Sharing the kinetic energy among the terms of the potential ln r + r

In the continuum in three dimensions, H = −∇² + V(r) (ħ = 1, mass ½), with V(r) = ln r + r. Bound the lowest level E for ℓ = 0, ℓ = 1 and ℓ = 3 by splitting H into two one-term problems. Errors, in brackets, are relative to the kinetic energy.

Bounds are rounded outwards (lower ones down, upper ones up), and the scaled levels ε are rounded down. Errors come from the printed numbers.

Give each term a share x of T = −∇². The lowest level of a sum is at least the sum of the lowest levels, which by scaling are [ε − ½ ln(1/x)] for ln r and x^(1/3) ε for r. Each ε is the level for coefficients of unit size. It depends on λ, where the centrifugal term is (λ² − ¼)/r². Validated node counts bound ε from below. The best shares make ⟨T⟩ equal in the pieces' own ground states. Next, λ²/r² can have its own shares y, so that a piece's kinetic part is proportional to x(−d²/dr² − 1/(4r²)) + yλ²/r², and its own λ is λ√(y/x). The best y make the pieces agree on ⟨1/r²⟩ too. Moments are uncertified, as is a piece's slack, which is its energy in the true state minus its lowest level. Errors are measured from the middle of the true level's interval.

For ℓ = 0, λ = 0.5, and the true level has 2.566305 < E < 2.566306, ⟨T⟩ ≈ 1.14 and ⟨1/r²⟩ ≈ 1.74. With ε = 1.04433 and 2.3381, equal shares give 0.6978 + 1.8558, or E ≥ 2.553 (1.2%), and ⟨T⟩ ≈ 1.00 and 1.24. Shares 0.437 and 0.563 give 0.63042 + 1.93063, or E ≥ 2.5610 (0.47%), with ⟨T⟩ ≈ 1.14 and 1.14, and ⟨1/r²⟩ ≈ 1.86 and 1.65. With both kinds of share:
term | x | y | own λ | ε | level | ⟨1/r²⟩ | share of slack
ln r | 0.4 | 0.497 | 0.55734 | 1.08991 | 0.63176 | 1.74 | 61%
r | 0.6 | 0.503 | 0.45780 | 2.2904 | 1.93180 | 1.74 | 39%
This sums to E ≥ 2.5635 (0.25%), so y removes 47% of the error. The radial function exp(−½(r/b)²) has ⟨H⟩ ≈ 1.5/b² + 0.018245 + ln b + 1.12838b. At b = 1.14 that is 1.1542 + 0.1493 + 1.2864, so E ≤ 2.590 (2.1%). The radial function exp(−½(r/b)^1.6) has ⟨H⟩ ≈ 0.9779656/b² + 0.211775 + ln b + 1.3942485b. At b = 0.924 that is 1.145459 + 0.132732 + 1.288286, so E ≤ 2.56648 (0.015%).

For ℓ = 1, λ = 1.5, and the true level has 4.032087 < E < 4.032088, ⟨T⟩ ≈ 1.48 and ⟨1/r²⟩ ≈ 0.423. With ε = 1.64114 and 3.36125, equal shares give 1.2946 + 2.6678, or E ≥ 3.962 (4.7%), and ⟨T⟩ ≈ 1.00 and 1.78. Shares 0.339 and 0.661 give 1.10026 + 2.92798, or E ≥ 4.0282 (0.26%), with ⟨T⟩ ≈ 1.47 and 1.48, and ⟨1/r²⟩ ≈ 0.443 and 0.414. With both kinds of share:
term | x | y | own λ | ε | level | ⟨1/r²⟩
ln r | 0.28 | 0.37 | 1.7243 | 1.73742 | 1.100937 | 0.424
r | 0.72 | 0.63 | 1.4031 | 3.26933 | 2.930238 | 0.424
This sums to E ≥ 4.03117 (0.062%), so y removes 76% of the error. The radial function r exp(−½(r/b)^1.6) has ⟨H⟩ ≈ 1.461071/b² + 0.6068653 + ln b + 1.964591b. At b = 0.995 that is 1.475792 + 0.601853 + 1.954768, so E ≤ 4.03242 (0.022%).

For ℓ = 3, λ = 3.5, and the true level has 6.182615 < E < 6.182616, ⟨T⟩ ≈ 2.03 and ⟨1/r²⟩ ≈ 0.134. With ε = 2.28414 and 5.05092, equal shares give 1.938 + 4.009, or E ≥ 5.94 (12%), and ⟨T⟩ ≈ 1.00 and 2.67. Shares 0.246 and 0.754 give 1.58293 + 4.59721, or E ≥ 6.1801 (0.12%), with ⟨T⟩ ≈ 2.03 and 2.03, and ⟨1/r²⟩ ≈ 0.138 and 0.133. With both kinds of share:
term | x | y | own λ | ε | level | ⟨1/r²⟩
ln r | 0.19 | 0.259 | 4.0864 | 2.41444 | 1.584074 | 0.134
r | 0.81 | 0.741 | 3.3476 | 4.93287 | 4.598272 | 0.134
This sums to E ≥ 6.18234 (0.014%), so y removes 89% of the error. The radial function r³ exp(−½(r/b)^1.7) has ⟨H⟩ ≈ 2.812342/b² + 0.9230524 + ln b + 2.6055242b. At b = 1.18 that is 2.019780 + 1.088567 + 3.074519, so E ≤ 6.18287 (0.013%).